Delsarte–Yudin bounds for 51 particles on the sphere S² with the harmonic contact repulsion max(0, 1 − r/0.8)²

N = 51 classical particles lie on the unit sphere in ℝ³, and r is the chord between two. The energy E sums max(0, 1 − r/0.8)² over all 1275 pairs, and E₀ is its minimum. Particles may coincide.

Bounds are rounded outwards (lower ones down, upper ones up). Gaps and the slack on the trial come from the printed bounds, and shares of the slack are rounded so that they add up.

Write max(0, 1 − r/0.8)² as f(t), with t = x·y = 1 − r²/2. The zonal polynomials of S² are P₁ = t, P₂ = (3t² − 1)/2, P₃ = (5t³ − 3t)/2, P₄ = (35t⁴ − 30t² + 3)/8, P₅ = (63t⁵ − 70t³ + 15t)/8, … By the addition theorem, each structure factor S_k = 1 + (2/51) Σ_pairs P_k(t) is a sum of squares. For h = Σ c_k P_k,
E = 1300.5 c₀ − 25.5 h(1) + Σ_pairs (f − h) + 25.5 Σ_(k≥1) c_k S_k,
so E₀ ≥ 1300.5 c₀ − 25.5 h(1) if h ≤ f and c₁, c₂, … ≥ 0. Numerically f = 0.0267 + 0.0749 P₁ + 0.109 P₂ + 0.125 P₃ + 0.122 P₄ + 0.104 P₅ + 0.0794 P₆ + 0.0547 P₇ + 0.0352 P₈ + … No coefficient with 1 ≤ k ≤ 20 is below −10⁻⁵.

Linear programs find h, and interval arithmetic proves h ≤ f. The dual optimum (uncertified) gives a particle w partners at each contact point t, and its first negative S_k shows the least degree worth trying next. Up to degree 4 nothing beats h = 0 noticeably.
degree | t (w) with w ≥ 0.01 | f(t) | lower bound | next S_k ≤ −0.002 (k ≤ 30) | seconds
5 | −0.78 (13.8), −0.025 (22.1), 0.734 (14.1) | 0, 0, 0.008 | 2.7 | S₆ = −14 | 0.06
7 | −0.866 (8.6), −0.361 (16.1), 0.299 (16.2), 0.813 (9.1) | 0, 0, 0, 0.055 | 12.84 | S₈ = −11 | 0.05
9 | −0.926 (4.8), −0.627 (10.1), −0.167 (12.9), 0.336 (12.1), 0.734 (7.5), 0.907 (2.6) | 0, 0, 0, 0, 0.008, 0.212 | 15.695 | S₁₂ = −5.6 | 0.06
12 | −1 (0.76), …, −0.143 (12.5), 0.346 (11.9), 0.736 (7.3), 0.906 (2.7) | 0, …, 0, 0, 0.008, 0.21 | 15.719 | S₁₃ = −9.9 | 0.1
30 | −0.983 (1.8), …, 0.465 (1.9), 0.728 (6.6), 0.807 (0.37), 0.904 (2.8) | 0, …, 0, 0.006, 0.05, 0.205 | 15.933 | – | 0.1

The best of 300 descents has, numerically, the point group C1, 51 inequivalent sites and the Delaunay coordinations 4 (×7), 5 (×13), 6 (×17), 7 (×13), 8 (×1), with t from −1 to 0.928. Its S_k start 0.00024, 0.0011, 0.0012, 0.0012, 0.00035, 0.0019, 0.0045, 0.056. Its verified energy gives 15.933 ≤ E₀ ≤ 16.266. Relative to the upper bound, the gap is 83% at degree 5, 21% at 7, 3.5% at 9, 3.4% at 12 and 2.0% at 30.

A short certificate is exactly
h = 0.02401 + 0.068 P₁ + 0.0994 P₂ + 0.1129 P₃ + 0.1073 P₄ + 0.0872 P₅ + 0.0599 P₆ + 0.0337 P₇ + 0.0142 P₈ + 0.0036 P₉,
with h ≤ f proved on 27 subintervals. It has h(1) = 0.61021 against f(1) = 1, so E₀ ≥ 15.664. Its slack on the trial is 0.602. From unrounded values, the S_k supply 10.3% of that, including S₈ (3.4%) and S₉ (4.1%). The table shares out the rest, assigning the trial's pairs to the nearest local minimum of f − h.
t | P₁, P₂, P₃, P₄, P₅, P₆, P₇, P₈, P₉ | f | h | pairs | share of slack
−0.925 | −0.925, 0.783, −0.591, 0.369, −0.142, −0.067, 0.237, −0.352, 0.405 | 0 | −0.00008 | 138 | 4.4%
−0.628 | −0.628, 0.092, 0.323, −0.423, 0.22, 0.099, −0.305, 0.272, −0.052 | 0 | −0.00001 | 231 | 3.3%
−0.17 | −0.17, −0.457, 0.243, 0.27, −0.277, −0.139, 0.281, 0.032, −0.26 | 0 | −0.00001 | 340 | 9.2%
0.338 | 0.338, −0.329, −0.41, 0.004, 0.331, 0.202, −0.157, −0.276, −0.037 | 0 | −0.00003 | 308 | 24.4%
0.734 | 0.734, 0.308, −0.112, −0.375, −0.406, −0.234, 0.03, 0.245, 0.314 | 0.00779 | 0.00777 | 174 | 38.1%
0.907 | 0.907, 0.734, 0.505, 0.251, 0.006, −0.2, −0.341, −0.405, −0.391 | 0.21243 | 0.21243 | 84 | 10.3%

The same h gives E₀ ≥ 0.012005N² − 0.305105N for every N.
N | lower | upper
49 | 13.873 | 14.481
50 | 14.757 | 15.357
51 | 15.664 | 16.266
52 | 16.596 | 17.191
53 | 17.551 | 18.156